Stability against breakup of charges (+3, −2, −2, −2, +3) of masses (10, 5, 5, 5, 1)

Five point charges move in continuous three-dimensional space, with H = Σ pᵢ²/2mᵢ + Σᵢ<ⱼ qᵢqⱼ/rᵢⱼ and ħ = 1. Particles 1 to 5 have charges +3, −2, −2, −2, +3 and masses 10, 5, 5, 5, 1. E is the bottom of the spectrum, at zero total momentum. No exclusion principle is imposed, as if identical particles were bosons or all had different internal states. Labels such as 12 name groups of particles. Is there a bound state, and by how much?

All bounds are rounded outwards (lower ones down, upper ones up). Percentages come from the printed numbers and, except the first trial function's, are rounded down.

By the HVZ theorem the continuum starts at the lowest breakup into two fragments. A trial energy proves binding only against lower bounds on those. A fragment with no attraction counts as 0, and a pair with attraction −g/r and ν = 1/mᵢ + 1/mⱼ has −g²/(2ν). Triples are bounded below by a verified local energy (Barta) or by their pairs, and quadruples by a splitting into triples. Upper bounds come from Gaussians or from their own breakups. Rounded outwards:
12, 13, 14: g = 6, ν = 0.3, energy −60
25, 35, 45: g = 6, ν = 1.2, energy −15
123, 124, 134: [−77.843, −77.668], at least 29% below its pair 12
125, 135, 145: [−60.094, −60.000], not shown to be below its pair 12
235, 245, 345: [−20.839, −20.796], at least 38% below its pair 25
1234: [−90.230, −77.668]
1235, 1245, 1345: [−87.890, −82.292]
2345: [−24.332, −20.796]

The breakups, up to symmetry, are:
fragments | their charges | energy
123 + 45 | −1, +1 | [−92.843, −92.668]
1235 + 4 | +2, −2 | [−87.890, −82.292]
235 + 14 | −1, +1 | [−80.839, −80.796]
1234 + 5 | −3, +3 | [−90.230, −77.668]
125 + 34 | +4, −4 | [−60.094, −60.000]
2345 + 1 | −3, +3 | [−24.332, −20.796]
234 + 15 | −6, +6 | 0
The lowest is 123 + 45. If the lowest breakup has oppositely charged fragments, their 1/r tail binds them. Here every breakup is of that type. So the system is bound whatever a trial function gives.

A first trial function is exp(−Σ aᵢⱼrᵢⱼ²), with a₁₂ = a₁₃ = a₁₄ = 36, a₂₅ = a₃₅ = a₄₅ = 3.3 and the rest zero. Its kinetic energy is (3/2)Σaν ≈ (3/2)(3 × 36 × 0.3 + 3 × 3.3 × 1.2) ≈ 66.4. Each ⟨1/r⟩ is √(8/(πΩ)), where Ω is the pair's resistance in a network of conductances aᵢⱼ: Ω₁₂ = Ω₁₃ = Ω₁₄ = 0.02622, Ω₁₅ = 0.1103, Ω₂₃ = Ω₂₄ = Ω₃₄ = 0.05089, Ω₂₅ = Ω₃₅ = Ω₄₅ = 0.1180. The potential energy is −18 × 9.855 + 9 × 4.805 + 12 × 7.074 − 18 × 4.645 ≈ −132.9. The total, about −66.5, is 28% short of −92.843.

Sums of such Gaussians, symmetrized and with every aᵢⱼ locally optimized as a random search adds terms, under a growing cap on their widths, give in ball arithmetic the upper bounds U. Margins are relative, and rounded down.
Gaussians | U | margin below −92.843 | below −92.668 (no proof) | seconds
1 | −84.1 | −9.42% | −9.25% | 0.02
4 | −94.7 | 2.00% | 2.19% | 0.07
12 | −97.3 | 4.80% | 4.99% | 0.4
35 | −98.103 | 5.66% | 5.86% | 1.3
100 | −98.254 | 5.82% | 6.02% | 5.4
300 | −98.275 | 5.85% | 6.05% | 38

U first passes −92.843 with four Gaussians. The system is bound, by at least 5.43. A separate splitting of H into triples gives E ≥ −131.17, so the binding energy is at most 38.6.

In the last trial state (⟨1/r⟩ is rounded so as to raise the energy, and ⟨r⟩ is uncertified):
pairs | qᵢqⱼ | ⟨1/r⟩ | ⟨r⟩ | ⟨r⟩ of the pair alone
12, 13, 14 | −6 | 12.428 | 0.149 | 0.0750
15 | +9 | 4.3654 | 0.303 | –
23, 24, 34 | +4 | 6.2421 | 0.224 | –
25, 35, 45 | −6 | 4.8350 | 0.293 | 0.300